Temple's bound with a proved gap for a C₇H₅ cation with one triangle and one hexagon in the Hubbard model

The neutral parent is C₇H₅, with the SMILES [CH]1c2ccccc21. Its seven carbons, numbered in that order, have one π orbital each, and the eight bonds are 1–2–…–7, 1–7 and 2–7. The Hamiltonian is H = −t Σ hᵢⱼ + U Σ nᵢ↑nᵢ↓, where hᵢⱼ = Σσ (c†ᵢσ cⱼσ + h.c.) hops along a bond. Here t = 1 and U = 1, so energies are in units of t.

With six π electrons and total spin 0, this finite lattice model has 490 multiplets, with energies E₀ ≤ E₁ ≤ …. We bound E₀ from both sides, using only products of the Hamiltonian with vectors.

Bounds are rounded outwards: lower ones (including Temple's ρ) down, and upper ones (the mean energies) up. Differences and percentages come from the printed numbers.

Temple's inequality says that a state with mean energy m and variance σ² gives E₀ ≥ m − σ²/(ρ − m), provided that m < ρ ≤ E₁. It follows from ⟨(H − E₀)(H − ρ)⟩ ≥ 0. A Ritz value for E₁ is an upper bound, so it can't serve as ρ. But the repulsion is positive, so no level Eⱼ falls as U grows, and at U = 0 all are known. The Hückel levels are −2.4142, −1.4142, −1, 0.4142, 1, 1.4142 and 2. Listing their occupations from the lowest up, the free singlets begin:

level | occupations | energy
E₀ | 222 | −9.6568
E₁ | 2211 | −8.2426
E₂ | 2121 | −7.8284
E₃ | 22101 | −7.6568
E₄–E₅ | 221001, 21201 | −7.2426

The free E₁ gives ρ = −8.243, but at U = 1 the best trial state has m = −8.450846, which leaves little room. So start from E₂ ≥ −7.829 and raise U in steps, with the start and the steps planned from the numerical low spectrum up to the final U. Eⱼ ≥ x means that at most j levels lie below x, so finding i of them in a window under x leaves at most j − i below the window, there and at all larger U. Residuals verify each value to 10⁻⁴ (<0.01 s in all, without the planning).

U | known | eigenvalues found below that | conclusion
0.3 | E₂ ≥ −7.829 | −7.8366 | E₁ ≥ −7.837

So ρ = −7.837 is valid at U = 1. The trial states are Lanczos vectors grown from the free ground singlet, which has Σ⟨nᵢ↑nᵢ↓⟩ = 0.089 + 2×0.167 + 2×0.233 + 2×0.211 = 1.311, and so m ≈ −9.6568 + 1×1.311. The tridiagonal matrix begins with −8.35, −2.51, −1.27, 1.10, 0.84 on its diagonal and 0.75, 1.73, 3.30, 3.61 beside it. Lehmann's bound is Temple's for the vector of the same Krylov space that makes it highest. Widths are shares of the 0.106 that m gains in all.

Lanczos steps | m ≥ E₀ | σ² | ρ − m | Temple | width | Lehmann | width
0 | −8.345 | 0.570 | 0.508 | −9.47 | 1061% | −9.47 | 1061%
1 | −8.4417 | 0.0478 | 0.6047 | −8.521 | 75% | −8.515 | 69%
2 | −8.4489 | 0.0116 | 0.6119 | −8.468 | 18% | −8.464 | 14%
3 | −8.4504 | 0.00242 | 0.6134 | −8.4544 | 3.8% | −8.4535 | 2.9%
4 | −8.45072 | 0.000787 | 0.61372 | −8.4521 | 1.3% | −8.45160 | 0.83%
6 | −8.4508358 | 0.000060 | 0.6138358 | −8.450934 | 0.093% | −8.450904 | 0.064%
8 | −8.450846 | 0.0000070 | 0.613846 | −8.450858 | 0.011% | −8.450854 | 0.0075%

Taking E₀ ≈ −8.450846, after one step the upper bound is off by 0.0091 and Temple's by 0.070. The inequality allows the admixed states to sit at ρ, 0.614 above E₀, while their typical excitation energy σ²/(m − E₀) is 0.0478/0.0091 ≈ 5.3. The numerical E₁ ≈ −6.991 in place of ρ would narrow Temple's last bracket by a factor of 2.38. Temple's last bound is −8.450858, and Lehmann's best gives −8.450854 ≤ E₀ ≤ −8.450846. This singlet is nondegenerate, with the next at least 0.613846 higher.